Two-electron density-matrix bounds for triplet YH at 2.4 Å, (4e, 7o)

The bond is stretched from 1.97 to 2.4 Å. H is the Coulomb Hamiltonian of 4 electrons in the 7 natural orbitals of a ³A₁ CASSCF/def2-SVP (core potential on Y) solution, with 4 inner orbitals (2 a₁, 1 b₁, 1 b₂) kept full. This finite model is defined by its integrals in double precision, and its lower bounds say nothing about the continuum.

Orbitals (C2v labels; main atomic weights; outer means beyond the valence shells):
1 (a₁): σ; H 1s 72%, Y 5s 14%
2 (a₁): σ on Y; Y 5s 76%, non-valence 13%
3 (a₁): Y 4dδ
4 (a₁): partly outer σ
5 (b₁), 6 (b₂): outer H pπ
7 (a₂): Y 4dδ

The determinant Φ with occupations |2110000⟩ and unpaired spins up lies at −38.3618 hartree. E is H's lowest triplet eigenvalue, in millihartree (mEh) from there, and −E will be called the correlation energy. How closely does each positivity condition bound E, and what does it forbid?

Energy bounds are rounded outwards (lower ones down, upper ones up). The gaps and percentages that follow come from the printed numbers, and are rounded up where marked ≤ and down where marked ≥.

⟨H⟩ is linear in the one- and two-electron density matrices (the moments), so its minimum under conditions that every state obeys is a lower bound, here certified in interval arithmetic. The minimizing moments are called the optimum. With annihilators a, occupations n = a†a and their total N, ⟨B†B⟩ ≥ 0 for any linear combination B of monomials aa (D), a†a† (Q) or a†a (G). For aaa (T1) or a†aa (T2), the three-electron terms cancel in ⟨B†B + BB†⟩ ≥ 0. With S_z = S = 1, the sum rules are ⟨X(N↑ − 3)⟩ = ⟨X(N↓ − 1)⟩ = ⟨XS₊⟩ = 0 for X = 1 or a†a. They fix 3 ↑↑, 3 ↑↓ and 0 ↓↓ electron pairs, and 6, 24 and 15 hole pairs. The 513 distinct moments fill blocks of these sizes.
operators | A₁ | A₂ | B₁ | B₂
D, Q, ΔS_z = 0 | 19 | 10 | 10 | 10
D, Q, ΔS_z = ±1 | 6 | 5 | 5 | 5
G, ΔS_z = 0 | 38 | 20 | 20 | 20
G, ΔS_z = ±1 | 19 | 10 | 10 | 10
T1, ΔS_z = ±1/2 | 39 | 36 | 36 | 36
T1, ΔS_z = ±3/2 | 5 | 10 | 10 | 10
T2, ΔS_z = ±1/2 | 145 | 115 | 115 | 115
T2, ΔS_z = ±3/2 | 39 | 36 | 36 | 36

H couples Φ by V = 115 mEh to a function with occupations |0112000⟩ that lies Δ = 943 above it, so those two alone reach about Δ/2 − √(V² + Δ²/4) = −14. Full CI (45 ³A₁ functions) gives a state Ψ with the leading weights |2110000⟩ 0.979, |0112000⟩ 0.014, |0211000⟩ 0.0028, |0110200⟩ 0.0013, |0110020⟩ 0.0013, |1012000⟩ 0.0012 and occupations 1.960, 1.001, 1.000, 0.034, 0.003, 0.003, 0.000. Ψ proves E ≤ −23.4026 and is numerically exact, so a lower bound's gap to that is its own slack. Among cheaper upper bounds, CISD (24 functions) gives −23.3910 and CISDT (42 functions) gives −23.4026, with excitations counted by orbital occupations.

In the ladder, Pauli caps each spin orbital at one electron. An eigenvalue is the least value of a condition's mean square over B with coefficients of norm 1, and the last column has those below −10⁻⁵ of the next two conditions, at each optimum.
conditions | E ≥ | gap | gap over −E | seconds | eigenvalues
D | −432 | 408.5974 | 1746% | 0.2 | Q −1.0, G −2.3
D+Pauli | −226 | 202.5974 | 866% | 0.2 | Q −0.60, G −0.86
DQ | −24.478 | 1.0754 | 4.6% | 0.3 | G −0.0045, T1 −0.0039
DG | −23.4038 | 0.0012 | 0.0051% | 0.4 | Q −0.00001, T1 −0.00001
DQG | −23.4035 | 0.0009 | 0.0038% | 0.5 | T2 −0.00003
DQG+T1 | −23.4031 | 0.0005 | 0.0021% | 0.8 | T2 −0.00003
DQG+T2 | −23.4027 | 0.0001 | ≤ 0.00043% | 3.3 | –
DQG+T1+T2 | −23.4027 | 0.0001 | ≤ 0.00043% | 5.1 | –

The D+Pauli optimum violates Q, for example on orbital 1 [σ]. For B = a†₁↑a†₁↓, B†B = (1−n₁↑)(1−n₁↓) = 1 − n₁↑ − n₁↓ + n₁↑n₁↓ has the mean 0.019 in Ψ, but −0.345 in that optimum. In all, Q closes 99.5% of the D+Pauli gap. Imposing this inequality alone gives E ≥ −182.0, or 22% of the gain from Q.

The DQ optimum violates G, for example on orbitals 1 [σ], 4 [partly outer σ] and 7 [Y 4dδ]. Take B₁ = a†₄↑a₇↑ and B₂ = a†₁↑a₇↑.
rounded mean of | Ψ | DQ
B₁†B₁ = (1−n₄↑)n₇↑ = n₇↑ − n₄↑n₇↑ | 0.0002 | 0.0006
B₂†B₂ = (1−n₁↑)n₇↑ = n₇↑ − n₁↑n₇↑ | 0.0000 | 0.0003
B₁†B₂ = −n₇↑a†₁↑a₄↑ | 0.0000 | −0.0035
In the last column the cross term's size exceeds the Cauchy–Schwarz limit √(0.0006×0.0003) = 0.0004. For B = B₁ + B₂, ⟨B†B⟩ = 0.0006 + 0.0003 − 2×0.0035 = −0.0061, against 0.0002 in Ψ. In all, G closes 99.9% of the DQ gap. Imposing this 2×2 block alone gives E ≥ −24.455, or 2.1% of the gain from G. All of G on these 3 orbitals gives E ≥ −24.209, or 25% of that gain.

The optima's moments, here and above, are uncertified. In this selection, n with no arrow counts both spins, and S is an orbital's spin.
rounded mean of | Ψ | DQG+T1+T2 | DQG+T1 | DQG | DQ
n₁ | 1.960 | 1.960 | 1.960 | 1.960 | 1.959
n₂ | 1.001 | 1.001 | 1.001 | 1.001 | 1.000
n₃ | 1.000 | 1.000 | 1.000 | 1.000 | 0.996
n₄ | 0.034 | 0.034 | 0.034 | 0.034 | 0.033
n₅, n₆ | 0.003 | 0.003 | 0.003 | 0.003 | 0.003
n₇ | 0.000 | 0.000 | 0.000 | 0.000 | 0.005
a†₄↑a†₄↓a₁↓a₁↑ | −0.116 | −0.116 | −0.116 | −0.116 | −0.117
a†₅↑a†₅↓a₁↓a₁↑ | −0.035 | −0.035 | −0.035 | −0.035 | −0.041
a†₅↑a†₅↓a₄↓a₄↑ | 0.004 | 0.004 | 0.004 | 0.004 | 0.005
S₂·S₃ | 0.248 | 0.248 | 0.248 | 0.248 | 0.245

So −23.4027 ≤ E ≤ −23.4026. CISD provably holds at least 23.3910/23.4035 ≥ 99.9% of the correlation energy by DQG, and 23.3910/23.4027 ≥ 99.9% by DQG+T1+T2.